The first electron miniband of a CdZnSe/ZnSe superlattice with four layers in 6.3 nm

At zero in-plane momentum, an electron's envelope u(z) has H = −(d/dz) p (d/dz) + V, with p = (38.1/m) meV nm² for a relative mass m. These model layers repeat without end:

layer | material | d (nm) | V (meV) | m
1 | ZnSe | 0.8 | 250 | 0.16
2 | Cd0.3Zn0.7Se | 2.5 | 0 | 0.14
3 | ZnSe | 0.5 | 250 | 0.16
4 | Cd0.3Zn0.7Se | 2.5 | 0 | 0.14

Enclose miniband 1 for all Bloch vectors, in meV.

All bounds are rounded outwards (lower ones down, upper ones up). Widths, gaps and percentages come from the printed bounds.

A free (Neumann) cut lets u jump, so it can only lower the levels. A hard (Dirichlet) one forces u = 0, and can only raise them. Neither leaves any dependence on the Bloch vector. Cutting all four interfaces leaves boxes with levels V + p(jπ/d)², from j = 0 if free and j = 1 if hard. Here p ≈ 238.13, 272, 238.13, 272 and pπ²/d² ≈ 3672, 430, 9401, 430. Rounded outwards, the free levels start 0, 0 and the hard ones 430, 430.

Cutting through the middles of layers 1 and 3 leaves two wells.

between layers | lowest free levels ≥ | lowest hard levels ≤
1 and 3 | 46.1, 365.9 | 260.8, 1048.3
3 and 1 | 46.1, 365.9 | 260.8, 1048.3

Sorted, these put miniband 1 in [46.1, 260.8] and miniband 2 above 46.1, which doesn't separate them.

Each level is certified by a count. A layer's solution with end values u and w gives ⟨H − E⟩ = a(u² + w²) − 2buw, where q = √(|E − V|/p), a = pq cot qd and b = pq/sin qd (hyperbolic if E < V). Adding these forms gives an exact Schur complement, a cyclic matrix in which neighbouring interfaces couple by −b (the last by +b if u is antiperiodic). So the levels below E number Σ ⌊qd/π⌋, over layers with E > V, plus that matrix's negative pivots (Wittrick–Williams).

By Floquet theory the bottom of miniband 1 is the first periodic level. At E = 46.1, with p and q unrounded in the later columns:

layer | E − V | q | qd | a | b
1 | −203.9 | 0.9254 | 0.740 | 350.14139 | 272.11267
2 | 46.1 | 0.4116 | 1.029 | 67.42314 | 130.73510
3 | −203.9 | 0.9254 | 0.463 | 509.75803 | 459.67332
4 | 46.1 | 0.4116 | 1.029 | 67.42314 | 130.73510

From the interface before layer 1, the diagonal is 417.56453, 417.56453, 577.18117, 577.18117 and the corner entry −130.73510. These rounded entries have pivots 418, 240, 506, 0.00095, of the same signs as the exact ones, so the count is 0 + 0 = 0 and the bottom is above 46.1.

The top of miniband 1 is the first antiperiodic level. At E = 101.3:

layer | E − V | q | qd | a | b
1 | −148.7 | 0.7902 | 0.632 | 336.292 | 278.717
2 | 101.3 | 0.6101 | 1.525 | 7.565 | 166.209
3 | −148.7 | 0.7902 | 0.395 | 500.779 | 464.080
4 | 101.3 | 0.6101 | 1.525 | 7.565 | 166.209

From the interface before layer 1, the diagonal is 343.857, 343.857, 508.344, 508.344 and the corner entry 166.209. These rounded entries have pivots 344, 118, 274, −0.22, of the same signs as the exact ones, so the count is 0 + 1 = 1 and the top is below 101.3.

Bisecting on the same count gives the levels for each choice of cut:

cut at | bottom ≥ | top ≤ | excess over the last row's width | time
every interface | 0 | 430 | 680% | –
every barrier | 46.1 | 260.8 | 289% | 66 ms
middle of layer 1 only | 46.10 | 101.25 | none to these digits | 30 ms on average
middle of layer 2 only | 45.5 | 110.6 | 18% | –
middle of layer 3 only | 46.1 | 119.9 | 34% | –
middle of layer 4 only | 45.5 | 110.6 | 18% | –
no cut | 46.10 | 101.25 | – | 21 ms

With no cut, the bottom is also at most 46.11 and the top at least 101.24, so the width lies in [55.13, 55.15]. Miniband 2 starts in [119.80, 119.81], so the gap above lies in [18.55, 18.57].